Closed-walk bounds for the Γ-matrix Kitaev model on the bond-decorated lonsdaleite lattice, K = (3, 1)

Spins 3/2, each with five anticommuting Hermitian matrices Γ that square to 1, sit on the infinite lonsdaleite lattice with an extra site on every bond. Its 3D cell has twelve sites (A1 to A4, B1 to B6, C1, C2), and B3(0,1,0) is B3 shifted by (0,1,0) cells. Each cell's 16 bonds form two symmetry classes:
class 1, K₁ = 3: A1–B1, A1–B2, A1–B3(0,1,0), A2–B1, A2–B2(1,0,0), A2–B3, A3–B4, A3–B5(−1,0,0), A3–B6, A4–B4, A4–B5, A4–B6(0,−1,0) (making sheets)
class 2, K₂ = 1: A1–C1, A2–C2, A3–C1, A4–C2(0,0,1) (making three-site paths)
A site uses a different Γ for each of its bonds in H = Σ K ΓᵢΓⱼ. Bound the ground-state energy per site, e, without assuming a flux sector.

Bounds are rounded outwards (lower ones down, upper ones up), and any percentage after “over” down. Gaps come from the printed bounds.

Kitaev's mapping turns H into free Majorana fermions with conserved bond signs uᵢⱼ = −uⱼᵢ = ±1. For the best signs, e = −⟨|ε|⟩/2, averaged over the eigenvalues ε of Mᵢⱼ = iKuᵢⱼ. Row sums show |ε| ≤ 10. The moments μₙ = ⟨εⁿ⟩ count closed walks, and odd loops cancel against their reverses. Let w₁, w₂, w₃ be the mean product of iu around these loops, from −1 (π flux) to 1:
w₁: A3–B4–A4–B5–A3(1,0,0)–B6(1,0,0)–A4(1,1,0)–B4(1,1,0)–A3(1,1,0)–B5(0,1,0)–A4(0,1,0)–B6, two dodecagons a cell
w₂: A1–B1–A2–B2(1,0,0)–A1(1,0,0)–C1(1,0,0)–A3(1,0,0)–B5–A4–B4–A3–C1, six dodecagons a cell
w₃: A1–B1–A2–B2(1,0,0)–A1(1,0,0)–C1(1,0,0)–A3(1,0,0)–B6(1,0,0)–A4(1,1,0)–B4(1,1,0)–A3(1,1,0)–B5(0,1,0)–A4(0,1,0)–B6–A3–C1, twelve 16-site loops a cell
With ΣK² = 28 at A1, 18 at B1 and 2 at C1,
  μ₂ = 56/3
  μ₄ = 2056/3
  μ₆ = 84896/3
  μ₈ = 3723640/3
  μ₁₀ = 169375136/3
  μ₁₂ = 7894678672/3 + 2125764w₁ + 78732w₂
  μ₁₄ = 374507319872/3 + 416649744w₁ + 15431472w₂
  μ₁₆ = 18004266310360/3 + 49436767584w₁ + 1847787552w₂ + 17006112w₃

Per cell, M maps the amplitudes of eight B and C sites onto only four A sites, so 1/3 of the modes are zero in every sector. Leaving those out makes μ₀ = 2/3. Cauchy–Schwarz gives e ≥ −√(μ₀μ₂)/2 ≥ −1.7639. An even polynomial that touches t = |ε| from above at 4 and 7 uses more:
  116816 + 13605t² − 158t⁴ + t⁶ − 74536t = (t − 4)²(t − 7)²(149 + 22t + t²) ≥ 0.
Averaging gives 74536⟨|ε|⟩ ≤ 755560/3 for any flux. So e ≥ −94445/55902 > −1.6895.

For a trial sector, take u = 1 along each bond as listed, but −1 on A4–B4, A1(0,1,0)–B1(0,1,0) and A3(0,1,0)–B6(0,1,0), repeated by (1,2,0), (1,0,0) and (0,0,1). Then w₁ = −1, w₂ = −1/3 and w₃ = 1/3, and this sector has μ₄ = 2056/3 and μ₆ = 84896/3. Hölder's inequality gives e ≤ −√(μ₂³/μ₄)/2 ≤ −1.5403, and polynomials under |ε| of degree 8, 12, 16, 20 and 32 give −1.6435, −1.6715, −1.6776, −1.6784 and −1.6786. An uncertified band sum is −1.6787.

Any even polynomial above |ε| on [0, 10] bounds e from below once every loop is given its worst flux. A linear program picks one of each degree, and Sturm's theorem checks it. The last two columns describe the uncertified optimum, and like the gap they use the loop relations.
degree | loop types | e ≥ | with loop relations | relative gap to −1.6786 | touches at t | w₁, w₂, w₃
2 | 0 | −1.7639 | −1.7639 | 5.1% | 5.3 | –
4 | 0 | −1.7292 | −1.7292 | 3.0% | 5.0, 10.0 | –
6 | 0 | −1.6872 | −1.6872 | 0.51% | 3.5, 6.6 | –
8 | 0 | −1.6847 | −1.6847 | 0.36% | 3.4, 6.5, 10.0 | –
10 | 0 | −1.6795 | −1.6795 | 0.054% | 2.8, 5.3, 6.9 | –
12 | 2 | −1.6793 | −1.6793 | 0.042% | 2.8, 5.2, 6.9, 10.0 | −1, −0.33
14 | 2 | −1.6788 | −1.6788 | 0.012% | 2.6, 4.6, 5.9, 7.0 | −1, −0.33
16 | 3 | −1.6788 | −1.6788 | 0.012% | 2.6, 4.6, 5.8, 7.0, 10.0 | −1, −0.33, 0.33
18 | 3 | −1.6788 | −1.6787 | 0.0060% | 2.6, 4.1, 5.3, 6.2, 7.0 | −1, −0.33, 0.33
20 | 12 | −1.6788 | −1.6787 | 0.0060% | 2.6, 4.0, 5.2, 6.2, 7.0 | −1, −0.33, 0.33
The 98 loop relations at degree 20 are among the linear inequalities that follow when two loops' signs fix that of a third.

The best lower bound is the table's entry for degree 18 with loop relations, from a separate polynomial that isn't printed. So −1.6787 ≤ e ≤ −1.6786. At degree 20 with the loop relations, w₁ ≥ −0.78 would force e ≥ −1.6785, so over 89% of those dodecagons have π flux; and w₃ ≥ 0.41 would force e ≥ −1.6785, so over 29% of those 16-site rings have π flux.